A lower bound worked in full for trans-difluorodiazene (FNNF) with N1–F1 at 2 Å, (4e, 4o)

The model geometry is planar C2h, with these bond lengths in Å: N1–F1, N2–F2 1.35; N1–N2 1.22. Angle: F1–N1–N2 107°. Dihedral: F1–N1–N2–F2 180°. From there N1–F1 is set to 2 Å, the pieces moving rigidly. H is the Coulomb Hamiltonian of 4 electrons in the 4 natural orbitals of a ¹A′ CASSCF/cc-pVDZ solution, with 14 inner orbitals (12 a′, 2 a″) kept full.

Orbitals (Cs labels; main atomic weights):
1 (a″): π(N1–N2); N1 2p 50%, N2 2p 47%
2 (a′): σ(N1–F1); F1 2p 56%, N1 2p 40%
3 (a′): σ*(N1–F1); N1 2p 50%, F1 2p 43%
4 (a″): π*(N1–N2); N1 2p 49%, N2 2p 49%

With E_pq = Σ_σ a†_pσ a_qσ, and leaving out the constant energy of the nuclei and inner orbitals, H = Σ h_pq E_pq + ½ Σ (pq|rs)(E_pq E_rs − δ_qr E_ps). The integrals below, rounded to whole millihartrees (mEh), define this finite model, whose lower bounds say nothing about the continuum. Those not related to them by permutation symmetry are zero.
h₁₁ = −1847, h₂₂ = −1742, h₃₃ = −1634, h₄₄ = −1519, h₁₄ = −151, h₂₃ = −119
(11|11) = 554, (22|22) = 540, (33|33) = 569, (44|44) = 604, (11|22) = 348, (11|33) = 387, (11|44) = 566, (22|33) = 545, (22|44) = 356, (33|44) = 398
(12|12) = 8, (13|13) = 12, (14|14) = 185, (23|23) = 259, (24|24) = 9, (34|34) = 13
(11|14) = 6, (11|23) = 131, (12|13) = 9, (12|24) = 7, (12|34) = 7, (13|24) = 7, (13|34) = 10, (14|22) = 73, (14|23) = 46, (14|33) = 88, (14|44) = 3, (22|23) = −97, (23|33) = −57, (23|44) = 140, (24|34) = 10

Enclose its lowest singlet energy E by a trial state and a certificate short enough to check.

Energy bounds are rounded outwards (lower ones down, upper ones up), and floors on eigenvalues and the certificate's constant are rounded down. Gaps come from the printed energies.

The determinant Φ with occupations |2200⟩ has E₀ = 2h₁₁ + 2h₂₂ + (11|11) + (22|22) + 4(11|22) − 2(12|12) = −4708. These orthogonal functions have its spin:
E₃₂²Φ/2, with coupling to Φ (23|23) = 259, lies −2h₂₂ + 2h₃₃ − (22|22) + (33|33) − 4(11|22) + 4(11|33) + 2(12|12) − 2(13|13) = 393 above it
E₄₁²Φ/2, with coupling to Φ (14|14) = 185, lies −2h₁₁ + 2h₄₄ − (11|11) + (44|44) − 4(11|22) + 4(22|44) + 2(12|12) − 2(24|24) = 736 above it
E₃₁²E₄₂²Φ/4, with coupling to Φ 0
On Φ and these, H − E₀ has the lower triangle [0; 259, 393; 185, 0, 736; 0, 185, 259, 1141]. The coefficients 1, −0.5, −0.24, 0.12 give E ≤ −4708 − 227.8444/1.322 ≤ −4880.34. Full CI, which is numerically exact, gives E ≤ −4882.491, so the correlation energy E₀ − E is 174.491 mEh.

On 4 electrons, H is a sum over pairs of K = (h + h′)/3 + v, where h and h′ act on the pair's two electrons and v is their repulsion. A singlet has on average 3 singlet and 3 triplet pairs. Each costs at least K's lowest eigenvalue for its spin (the D condition). The normalized pair 11 has 2×(−1847)/3 + 554 = −677.3, and 12 has (−1847 − 1742)/3 + 348 ± 8. Here are K's blocks, as rounded lower triangles, each with a floor on its eigenvalues that was proved by exact elimination.
Singlet 11, 14, 22, 23, 33, 44: [−677.3; −62.7, −371.0; 8.0, 9.9, −621.3; 12.7, 14.0, −193.3, −321.3; 12.0, 14.1, 259.0, −136.7, −520.3; 185.0, −66.9, 9.0, 14.1, 13.0, −408.7] ≥ −843.9
Singlet 12, 13, 24, 34: [−840.3; 100.3, −761.3; 29.7, 53.0, −722.0; 53.0, 47.7, 110.3, −640.0] ≥ −910.8
Triplet 12, 13, 24, 34: [−856.3; 82.3, −785.3; −15.7, −39.0, −740.0; −39.0, −27.7, 90.3, −666.0] ≥ −913.3
Triplet 14: −741.0
Triplet 23: at least −839.4
So E ≥ −3×910.8 − 3×913.3 = −5472.3, a gap of 338% of the correlation energy.

Holes give the Q condition. The full shell has the Fock elements F₁₁ = −1847 + 554 + 2×348 − 8 + 2×387 − 12 + 2×566 − 185 = 1104, F₂₂ = −1742 + 540 + 2×348 − 8 + 2×545 − 259 + 2×356 − 9 = 1020, F₃₃ = −1634 + 569 + 2×387 − 12 + 2×545 − 259 + 2×398 − 13 = 1311, F₄₄ = −1519 + 604 + 2×566 − 185 + 2×356 − 9 + 2×398 − 13 = 1518, F₁₄ = 163 and F₂₃ = 250, and the energy tr(h + F) = −1789. Its 4 holes have −F for h and the same repulsion, and form 3 singlet and 3 triplet pairs.
Singlet 11, 14, 22, 23, 33, 44: [−182.0; −68.4, −123.0; 8.0, 9.9, −140.0; 12.7, 14.0, −255.0, 27.0; 12.0, 14.1, 259.0, −198.5, −305.0; 185.0, −72.6, 9.0, 14.1, 13.0, −408.0] ≥ −515.2
Singlet 12, 13, 24, 34: [−352.0; 56.7, −406.0; 25.7, 53.0, −481.0; 53.0, 43.7, 66.7, −532.0] ≥ −582.0
Triplet 12, 13, 24, 34: [−368.0; 38.7, −430.0; −11.7, −39.0, −499.0; −39.0, −23.7, 46.7, −558.0] ≥ −587.6
Triplet 14: −493.0
Triplet 23: −491.0
So E ≥ −1789 − 3×582.0 − 3×587.6 = −5297.8, a gap of 238%.

Subtracting squares first does better. Let γ_pq = ⟨E_pq⟩ and Γ_pq,rs = Σ_στ ⟨a†_pσ a†_qτ a_sτ a_rσ⟩ = Γ_qp,sr = Γ_rs,pq in a real state, so that ⟨H⟩ = Σ h_pq γ_pq + ½ Σ (pr|qs) Γ_pq,rs. ‖B‖² is ⟨B†B⟩ summed over any spin components, P†_pq = a†_p↑a†_q↓ + a†_q↑a†_p↓ (one term if p = q), and σ_pq = a†_p σ a_q with Pauli's matrices.
s₁ = ‖P†₂₂ − 0.68P†₂₃ + 0.45P†₃₃‖² = 2.1273 − 1.4624γ₂₂ − 0.6649γ₃₃ + 1.972γ₂₃ + 0.5Γ₂₂,₂₂ + 0.4624Γ₂₃,₂₃ + 0.4624Γ₂₃,₃₂ + 0.10125Γ₃₃,₃₃ − 1.36Γ₂₂,₂₃ + 0.45Γ₂₂,₃₃ − 0.612Γ₂₃,₃₃
s₂ = ‖E₁₄ + 0.24E₄₁ + 0.08E₃₂ + 0.08E₃₃‖² = 0.0576γ₁₁ + 0.0064γ₂₂ + 0.0064γ₃₃ + γ₄₄ + 0.0128γ₂₃ + 1.0576Γ₁₄,₄₁ + 0.0064Γ₂₃,₃₂ + 0.0064Γ₃₃,₃₃ + 0.48Γ₁₁,₄₄ + 0.16Γ₁₂,₄₃ + 0.0384Γ₁₃,₄₂ + 0.1984Γ₁₃,₄₃ + 0.0128Γ₂₃,₃₃
s₃ = ‖E₁₄ + 0.54E₂₃ + 0.33E₃₂ + 0.27E₄₁‖² = 0.0729γ₁₁ + 0.1089γ₂₂ + 0.2916γ₃₃ + γ₄₄ + 1.0729Γ₁₄,₄₁ + 0.4005Γ₂₃,₃₂ + 0.54Γ₁₁,₄₄ + 0.9516Γ₁₂,₄₃ + 1.2582Γ₁₃,₄₂ + 0.3564Γ₂₂,₃₃
s₄ = ‖P†₁₁ − 0.69P†₁₄ + 0.18P†₄₄‖² = 1.9846 − 1.4761γ₁₁ − 0.5085γ₄₄ + 1.6284γ₁₄ + 0.5Γ₁₁,₁₁ + 0.4761Γ₁₄,₁₄ + 0.4761Γ₁₄,₄₁ + 0.0162Γ₄₄,₄₄ − 1.38Γ₁₁,₁₄ + 0.18Γ₁₁,₄₄ − 0.2484Γ₁₄,₄₄
s₅ = ‖σ₁₄ − 0.24σ₄₁ − 0.12σ₂₂‖² = 0.1728γ₁₁ + 0.0432γ₂₂ + 3γ₄₄ − 2.1152Γ₁₄,₁₄ − 1.0576Γ₁₄,₄₁ − 0.0432Γ₂₂,₂₂ + 1.44Γ₁₁,₄₄ + 0.3648Γ₁₂,₂₄ + 0.1824Γ₁₂,₄₂
s₆ = ‖E₁₃ + 0.82E₁₂ + 0.35E₄₃ + 0.21E₄₂‖² = 0.7165γ₂₂ + 1.1225γ₃₃ + 1.787γ₂₃ + 0.6724Γ₁₂,₂₁ + Γ₁₃,₃₁ + 0.0441Γ₂₄,₄₂ + 0.1225Γ₃₄,₄₃ + 0.3444Γ₁₂,₂₄ + 1.64Γ₁₂,₃₁ + 0.42Γ₁₂,₃₄ + 0.574Γ₁₃,₂₄ + 0.7Γ₁₃,₃₄ + 0.147Γ₂₄,₄₃
s₇ = ‖E₁₂ − 0.82E₁₃ − 0.09E₄₂ + 0.06E₄₃‖² = 1.0081γ₂₂ + 0.676γ₃₃ − 1.6508γ₂₃ + Γ₁₂,₂₁ + 0.6724Γ₁₃,₃₁ + 0.0081Γ₂₄,₄₂ + 0.0036Γ₃₄,₄₃ − 0.18Γ₁₂,₂₄ − 1.64Γ₁₂,₃₁ + 0.1476Γ₁₂,₃₄ + 0.12Γ₁₃,₂₄ − 0.0984Γ₁₃,₃₄ − 0.0108Γ₂₄,₄₃
s₈ = ‖P†₁₄ + 0.65P†₁₁ + 0.25P†₄₄‖² = 2.485 − 1.4225γ₁₁ − 1.0625γ₄₄ − 1.8γ₁₄ + 0.21125Γ₁₁,₁₁ + Γ₁₄,₁₄ + Γ₁₄,₄₁ + 0.03125Γ₄₄,₄₄ + 1.3Γ₁₁,₁₄ + 0.1625Γ₁₁,₄₄ + 0.5Γ₁₄,₄₄

In ⟨H⟩ − 263.5s₁ − 131s₂ − 64s₃ − 70.2s₄ − 22.1s₅ − 12s₆ − 3s₇ − 0.7s₈, these coefficients change:
constant: −2.1273×263.5 − 1.9846×70.2 − 2.485×0.7 ≥ −701.61
γ₁₁: −1847 − 0.0576×131 − 0.0729×64 + 1.4761×70.2 − 0.1728×22.1 + 1.4225×0.7 ≈ −1758.41
γ₂₂: −1742 + 1.4624×263.5 − 0.0064×131 − 0.1089×64 − 0.0432×22.1 − 0.7165×12 − 1.0081×3 ≈ −1377.04
γ₃₃: −1634 + 0.6649×263.5 − 0.0064×131 − 0.2916×64 − 1.1225×12 − 0.676×3 ≈ −1493.8
γ₄₄: −1519 − 131 − 64 + 0.5085×70.2 − 3×22.1 + 1.0625×0.7 ≈ −1743.86
γ₁₄: −302 − 1.6284×70.2 + 1.8×0.7 ≈ −415.05
γ₂₃: −238 − 1.972×263.5 − 0.0128×131 − 1.787×12 + 1.6508×3 ≈ −775.79
Γ₁₁,₁₁: 277 − 0.5×70.2 − 0.21125×0.7 ≈ 241.75
Γ₁₂,₂₁: 8 − 0.6724×12 − 3 ≈ −3.07
Γ₁₃,₃₁: 12 − 12 − 0.6724×3 ≈ −2.02
Γ₁₄,₁₄: 566 − 0.4761×70.2 + 2.1152×22.1 − 0.7 ≈ 578.62
Γ₁₄,₄₁: 185 − 1.0576×131 − 1.0729×64 − 0.4761×70.2 + 1.0576×22.1 − 0.7 ≈ −32.96
Γ₂₂,₂₂: 270 − 0.5×263.5 + 0.0432×22.1 ≈ 139.2
Γ₂₃,₂₃: 545 − 0.4624×263.5 ≈ 423.16
Γ₂₃,₃₂: 259 − 0.4624×263.5 − 0.0064×131 − 0.4005×64 ≈ 110.69
Γ₂₄,₄₂: 9 − 0.0441×12 − 0.0081×3 ≈ 8.45
Γ₃₃,₃₃: 284.5 − 0.10125×263.5 − 0.0064×131 ≈ 256.98
Γ₃₄,₄₃: 13 − 0.1225×12 − 0.0036×3 ≈ 11.52
Γ₄₄,₄₄: 302 − 0.0162×70.2 − 0.03125×0.7 ≈ 300.84
Γ₁₁,₁₄: 12 + 1.38×70.2 − 1.3×0.7 ≈ 107.97
Γ₁₁,₄₄: 185 − 0.48×131 − 0.54×64 − 0.18×70.2 − 1.44×22.1 − 0.1625×0.7 ≈ 42.99
Γ₁₂,₂₄: 14 − 0.3648×22.1 − 0.3444×12 + 0.18×3 ≈ 2.35
Γ₁₂,₃₁: 18 − 1.64×12 + 1.64×3 = 3.24
Γ₁₂,₃₄: 14 − 0.42×12 − 0.1476×3 ≈ 8.52
Γ₁₂,₄₂: 146 − 0.1824×22.1 ≈ 141.97
Γ₁₂,₄₃: 92 − 0.16×131 − 0.9516×64 ≈ 10.14
Γ₁₃,₂₄: 14 − 0.574×12 − 0.12×3 ≈ 6.75
Γ₁₃,₃₄: 20 − 0.7×12 + 0.0984×3 ≈ 11.9
Γ₁₃,₄₂: 92 − 0.0384×131 − 1.2582×64 ≈ 6.44
Γ₁₃,₄₃: 176 − 0.1984×131 ≈ 150.01
Γ₁₄,₄₄: 6 + 0.2484×70.2 − 0.5×0.7 ≈ 23.09
Γ₂₂,₂₃: −194 + 1.36×263.5 = 164.36
Γ₂₂,₃₃: 259 − 0.45×263.5 − 0.3564×64 ≈ 117.62
Γ₂₃,₃₃: −114 + 0.612×263.5 − 0.0128×131 ≈ 45.59
Γ₂₄,₄₃: 20 − 0.147×12 + 0.0108×3 ≈ 18.27
Sharing each, unrounded, among its equal moments gives new integrals, and a new K.
Singlet 11, 14, 22, 23, 33, 44: [−688.77; −21.49, −621.76; 8.00, 9.90, −639.62; 12.73, 14.00, −66.64, −423.10; 12.00, 14.14, 117.62, −150.62, −481.90; 42.99, −81.50, 9.00, 14.14, 13.00, −560.89] ≥ −703.23
Singlet 12, 13, 24, 34: [−700.22; 3.32, −699.09; 2.98, 6.60, −675.85; 9.33, 11.78, 19.84, −669.70] ≥ −703.25
Triplet 12, 13, 24, 34: [−694.08; 0.08, −695.05; −0.64, 0.15, −692.75; −0.81, 0.12, 1.57, −692.74] ≥ −695.09
Triplet 14: at least −555.84
Triplet 23: at least −644.48
So E ≥ −701.61 − 3×703.25 − 3×695.09 = −4896.63, a gap of 8.1%, and with the short trial state −4896.63 ≤ E ≤ −4880.34.

What each square buys, with the weights optimized afresh each time:
square | E ≥ with those up to it | E ≥ with all but it
s₁ | −5063.2 | −5331
s₂ | −5016.2 | −4917.9
s₃ | −4989.6 | −4974.0
s₄ | −4931.3 | −4978.8
s₅ | −4914.5 | −4908.9
s₆ | −4901.3 | −4906.2
s₇ | −4897.0 | −4899.9
s₈ | −4896.5 | −4897.0

A semidefinite program over all squares of aa, a†a† and a†a (DQG) certifies −4885.48 (a gap of 1.7%, in 0.07 s). Adding T1 and T2′, the sums of two squares of cubic operators whose three-electron terms cancel, gives −4882.551 (a gap of 0.034%, in 0.2 s).